The size of the ground state of a sum of two powers, from energies alone

In the continuum in three dimensions, H = −∇² + V(r) (ħ = 1, mass ½), with V(r) = r^(3/2) − 4/r. Without its wavefunction, bound the ground state's kinetic energy ⟨T⟩, ⟨r²⟩, ⟨1/r⟩, the density at the origin, and the polarizability α, defined by the second-order shift −½αF² under a potential Fz. Each gap is relative to the middle of its interval.

Bounds are rounded outwards (lower ones down, upper ones up), and the least transition energy Δ is rounded down. Gaps and other percentages come from the printed numbers.

Validated node counts give −3.348862 < E < −3.348861 for the ground state, and put the lowest p level above 1.283362. So every dipole transition costs at least Δ = 4.63222. The Thomas–Reiche–Kuhn sum Σ(Eₙ − E)|⟨n|z|0⟩|² = 1 then gives ⟨r²⟩ ≤ 3/Δ ≤ 0.64764 and ⟨T⟩ ≥ 3Δ/4 ≥ 3.4741 (Bertlmann–Martin).

For any f, the ground-state energy E(δ) of H + δf is concave in δ, with slope ⟨f⟩ at 0. So ⟨f⟩ lies between (E(δ) − E)/δ and (E − E(−δ))/δ, which need only lower bounds on E(±δ) and the upper bound on E. A numerical wavefunction was used to choose the size of δ, but any δ gives valid bounds.

For f = T, which changes the mass:
δ | E(δ) above | lower | E(−δ) above | upper | gap
0.1 | −2.9010 | 4.47 | −3.8772 | 5.29 | 17%
0.02 | −3.25360 | 4.76 | −3.44732 | 4.93 | 3.5%
0.004 | −3.329561 | 4.825 | −3.368291 | 4.858 | 0.68%

For f = r², H − δf is unbounded below, which gives no upper bound:
δ | E(δ) above | lower
1 | −2.8345 | 0.514
0.2 | −3.23786 | 0.555
0.04 | −3.326236 | 0.5656

For f = 1/r:
δ | E(δ) above | lower | E(−δ) above | upper | gap
0.2 | −2.91777 | 2.155 | −3.79659 | 2.239 | 3.8%
0.04 | −3.261323 | 2.188 | −3.437066 | 2.206 | 0.82%
0.008 | −3.331301 | 2.1950 | −3.366450 | 2.1987 | 0.17%

For f = V′ = 4/r² + 1.5√r:
δ | E(δ) above | lower | E(−δ) above | upper | gap
0.01 | −2.9927 | 35.6 | −3.7720 | 42.4 | 17%
0.002 | −3.27297 | 37.9 | −3.42741 | 39.3 | 3.6%
0.0004 | −3.333477 | 38.46 | −3.364353 | 38.73 | 0.70%

From ⟨T⟩ ≤ 4.858, Heisenberg's inequality gives ⟨r²⟩ ≥ 2.25/⟨T⟩ ≥ 0.46315, and its Coulomb version gives ⟨1/r⟩ ≤ √⟨T⟩ ≤ 2.2041. The first is exact for a Gaussian and the second for an exponential. At the uncertified true values, ⟨T⟩ ≈ 4.8413, ⟨r²⟩ ≈ 0.56849 and ⟨1/r⟩ ≈ 2.1968, these two inequalities miss by 18% and 0.16%, while the sum rule misses ⟨r²⟩ by 14% and ⟨T⟩ by 28%.

Altogether 0.5656 ≤ ⟨r²⟩ ≤ 0.64764. Since α = 2Σ|⟨n|z|0⟩|²/(Eₙ − E), Cauchy–Schwarz with the sum rule gives α ≥ ⟨r²⟩²/4.5 ≥ 0.071 (Kirkwood), and replacing each denominator by Δ gives α ≤ 2⟨r²⟩/(3Δ) ≤ 0.094. By Schwinger's identity, |ψ(0)|² = ⟨V′⟩/(4π) is between 3.060 and 3.083.

The same steps for other parameters, each with its own small δ:
- V = r^(3/2) − 0.2/r has Δ = 1.6168 and 1.212 ≤ ⟨T⟩ ≤ 1.224, so 1.838 ≤ ⟨r²⟩ ≤ 1.856, which miss the uncertified 1.8511 by 0.71% and 0.26%. Concavity gives ⟨r²⟩ ≥ 1.847, so 0.758 ≤ α ≤ 0.766.
- V = r^(3/2) − 1/r has Δ = 1.9736 and 1.480 ≤ ⟨T⟩ ≤ 1.552, so 1.449 ≤ ⟨r²⟩ ≤ 1.521, which miss the uncertified 1.4989 by 3.3% and 1.5%. Concavity gives ⟨r²⟩ ≥ 1.496, so 0.497 ≤ α ≤ 0.514.
- V = r^(3/2) − 15/r has Δ = 42.655 and 31.99 ≤ ⟨T⟩ ≤ 56.63, so 0.03973 ≤ ⟨r²⟩ ≤ 0.07034, which miss the uncertified 0.053102 by 25% and 32%. Concavity gives ⟨r²⟩ ≥ 0.05275, so 0.000618 ≤ α ≤ 0.00110.